Frustrating spins 3/2 on a 7-site fragment of the face-centred cubic lattice

All 7 sites have spin s = 3/2. H = Σ J Sᵢ·Sⱼ over 8 bonds:
J = 2 on 3–5, 4–6, 6–7
J = 1 on 1–3, 2–4, 2–7, 5–6
J = x on 2–6
As x rises from 0, bound the first point x* at which the ground state's total spin changes.

Bounds are rounded outwards (lower ones down, upper ones up), and the intercepts and slopes of the states' lines are rounded up. Percentages come from the printed bounds.

Write H = A + xB. For x ≤ 0, Lieb–Mattis applies to the sublattices {1,4,5,7} and {2,3,6}, of spins 4×3/2 = 6 and 3×3/2 = 9/2, so S = 3/2. Let E be the lowest energy with S = 3/2, and F that of the other 10 sectors. Certified diagonalization (0.1 s) gives, at x = 0:
S | multiplets | energy ≥ | slope ⟨B⟩ ≤
1/2 | 210 | −27.145 | 2.242
3/2 | 364 | −28.414 | 2.238
5/2 | 426 | −26.876 | 1.974
7/2 | 400 | −24.308 | 1.687
9/2 | 315 | −20.921 | 1.490
The 6 sectors left out have energy ≥ −16.734.

Split B into solvable pieces:
  S₂·S₆ ≥ −(3/2)×(3/2 + 1) = −3.75
So B ≥ −3.75. By Weyl, F ≥ −27.145 − 3.75x while E's state at x = 0 gives E ≤ −28.413 + 2.238x, so x* ≥ 1.268/5.988 ≥ 0.211.

E and F are concave, so they lie above their chords and below their states' lines ⟨A⟩ + x⟨B⟩. The spin holds while one of E's lines is under F's chords, and has changed once one of F's lines is under E's chords. A coarse scan first finds the spin changed at x = 2, so start there.
x = 2: E ≥ −23.991 with line −28.097 + 2.054x, and F ≥ −24.679 (S = 5/2) with line −24.389 − 0.144x.
  −28.413 + 2.238x minus F's chord is −1.268 at 0 and 0.742 at 2, so x* ≥ 2×1.268/2.01 ≥ 1.26.
  −24.389 − 0.144x minus E's chord is 4.025 at 0 and −0.686 at 2, so x* ≤ 2×4.025/4.711 ≤ 1.71.
x = 1.5: E ≥ −25.075 with line −28.377 + 2.203x, and F ≥ −24.752 (S = 5/2) with line −25.473 + 0.482x.
  [0, 1.5] is safe: at worst, at 1.5, −25.072 < −24.752.
  −28.377 + 2.203x minus F's chord is −0.3205 at 1.5 and 0.708 at 2, so x* ≥ 1.5 + 0.5×0.3205/1.0285 ≥ 1.655.
  −25.473 + 0.482x minus E's chord is 0.325 at 1.5 and −0.518 at 2, so x* ≤ 1.5 + 0.5×0.325/0.843 ≤ 1.693.
x = 1.71: E ≥ −24.614 with line −28.347 + 2.184x, and F ≥ −24.683 (S = 5/2) with line −25.001 + 0.187x.
  −28.347 + 2.184x minus F's chord is −0.319 at 1.5 and 0.07064 at 1.71, so x* ≥ 1.5 + 0.21×0.319/0.38964 ≥ 1.6719.
  −25.001 + 0.187x minus E's chord is 0.3545 at 1.5 and −0.06723 at 1.71, so x* ≤ 1.5 + 0.21×0.3545/0.42173 ≤ 1.6766.

So 1.6719 ≤ x* ≤ 1.6766. The width is 0.28% of the lower end, and Weyl's bound reached 13% of that end. To first order in x, S = 5/2 would cross at (−26.876 + 28.414)/(2.238 − 1.974) ≈ 5.83. Classical spins start to cant near 1.33. Further diagonalization finds a ground state with S = 5/2 at x = 1.68 and 2; S = 7/2 at x = 3; S = 9/2 at x = 5 and 10.